Temple and Schur bounds for Fe₄Ni as a square pyramid

Sites 1, 2, 3, 4 are Fe³⁺ (s = 5/2); site 5 is Ni²⁺ (s = 1). H = Σ J Sᵢ·Sⱼ over 8 bonds (model values, cm⁻¹):
J = 40 on 4–5
J = 35 on 3–5
J = 30 on 1–4, 1–5, 2–3, 2–5, 3–4
J = 25 on 1–2
Bound E(S), the lowest energy of total spin S, and find the ground state's spin.

Bounds are rounded outwards (lower ones down, upper ones up), and the squared elements w and the terms of Schur's sum are rounded up. Errors and differences come from the printed numbers.

With S(…) summing spins, H is H₀ = 30 S(1,3)·S(2,4) + 30 S(1,2,3,4)·S₅ plus V = −5 S₁·S₂ + 5 S₃·S₅ + 10 S₄·S₅. If S(1,3), S(2,4) and S(1,2,3,4) have spins a, b and c, H₀ has Kambe's levels ε = −15 a(a+1) − 15 b(b+1) + 15 S(S+1) − 30. Piece by piece,
  5 S₅·S(3,4) ≥ −5×1×(5 + 1) = −30
  −5 S₁·S₂ ≥ −5×(5/2)×(5/2) = −31.25
  5 S₄·S₅ ≥ −5×1×(5/2 + 1) = −17.5
Pairs in several pieces get their full J: 2×5 = 10 on 4–5. So V ≥ −30 − 31.25 − 17.5 = −78.75.

By Weyl, a sector's nth level is at least its nth ε − 78.75; ρ is this bound for n = 2. Its first Kambe state has ⟨H⟩ = η ≥ E, where each bond of V adds J × projection factors × the dot product of the groups it joins. V's squared elements w to other states follow from 6j symbols, and only nonzero ones are listed. Temple gives E ≥ η − Σw/(ρ − η) if η < ρ. The Schur complement gives E ≥ L if L < ρ and Σ w/(ε − 78.75 − L) ≤ η − L.

S = 0, 15 multiplets: (a, b, c) = (5, 5, 1) at ε = −930, (4, 5, 1) at −780, (5, 4, 1) at −780, (4, 4, 1) at −630, …
  η = −930 − 5×(1/2)×(1/2)×(−29) + 5×(1/4)×(−2) + 10×(1/4)×(−2) = −901.25, and ρ = −858.75.
  To (4, 5, 1) at −780: w = (−5 + 2×5)²×3/8 = 9.375
  To (5, 4, 1) at −780: w = (−5 + 2×10)²×3/8 = 84.375
  To (4, 4, 1) at −630: w = 5²×11/6 < 45.84
  Temple: E ≥ −901.25 − 139.59/42.5 ≥ −904.535.
  Schur: L = −903.577 works, as 9.375/44.827 + 84.375/44.827 + 45.84/194.827 ≤ 0.2092 + 1.8823 + 0.2353 = 2.3268 ≤ 2.327.

S = 1, 42 multiplets: (a, b, c) = (5, 5, 0) at ε = −900, (5, 5, 1) at −900, (5, 5, 2) at −900, (4, 5, 1) at −750, …
  η = −900 − 5×(1/2)×(1/2)×(−30) + 0 + 0 = −862.5. The lowest ε is degenerate, so Weyl's E ≥ −978.75 stands.

S = 2, 60 multiplets: (a, b, c) = (5, 5, 1) at ε = −840, (5, 5, 2) at −840, (5, 5, 3) at −840, (4, 5, 1) at −690, …
  η = −840 − 5×(1/2)×(1/2)×(−29) + 5×(1/4) + 10×(1/4) = −800. The lowest ε is degenerate, so Weyl's E ≥ −918.75 stands.

Diagonalization certifies −902.03653 ≤ E(0) ≤ −902.03652. Errors from that upper end, relative to η − E ≈ −901.25 + 902.03652 = 0.78652, with Schur and Ritz keeping the lowest Kambe states exactly:
  Weyl: ≥ −1008.75 (13568%)
  Temple: ≥ −904.535 (318%)
  1 state: ≥ −903.577 (196%), ≤ −901.25 (100%)
  3 states: ≥ −902.122 (11%), ≤ −901.858 (23%)
  6 states: ≥ −902.03657 (<0.01%), ≤ −902.03632 (0.025%)

For other spins Weyl gives E(3) ≥ −828.75 from (5, 5, 2), E(4) ≥ −708.75 from (5, 5, 3), E(5) ≥ −558.75 from (5, 5, 4), and no less for the rest. That leaves S = 0, 1 and 2 open. With every sector diagonalized, E(0) ≤ −902.03652 and any other spin has E ≥ −884.0249, so 0 is lowest, by at least 18.01162 cm⁻¹.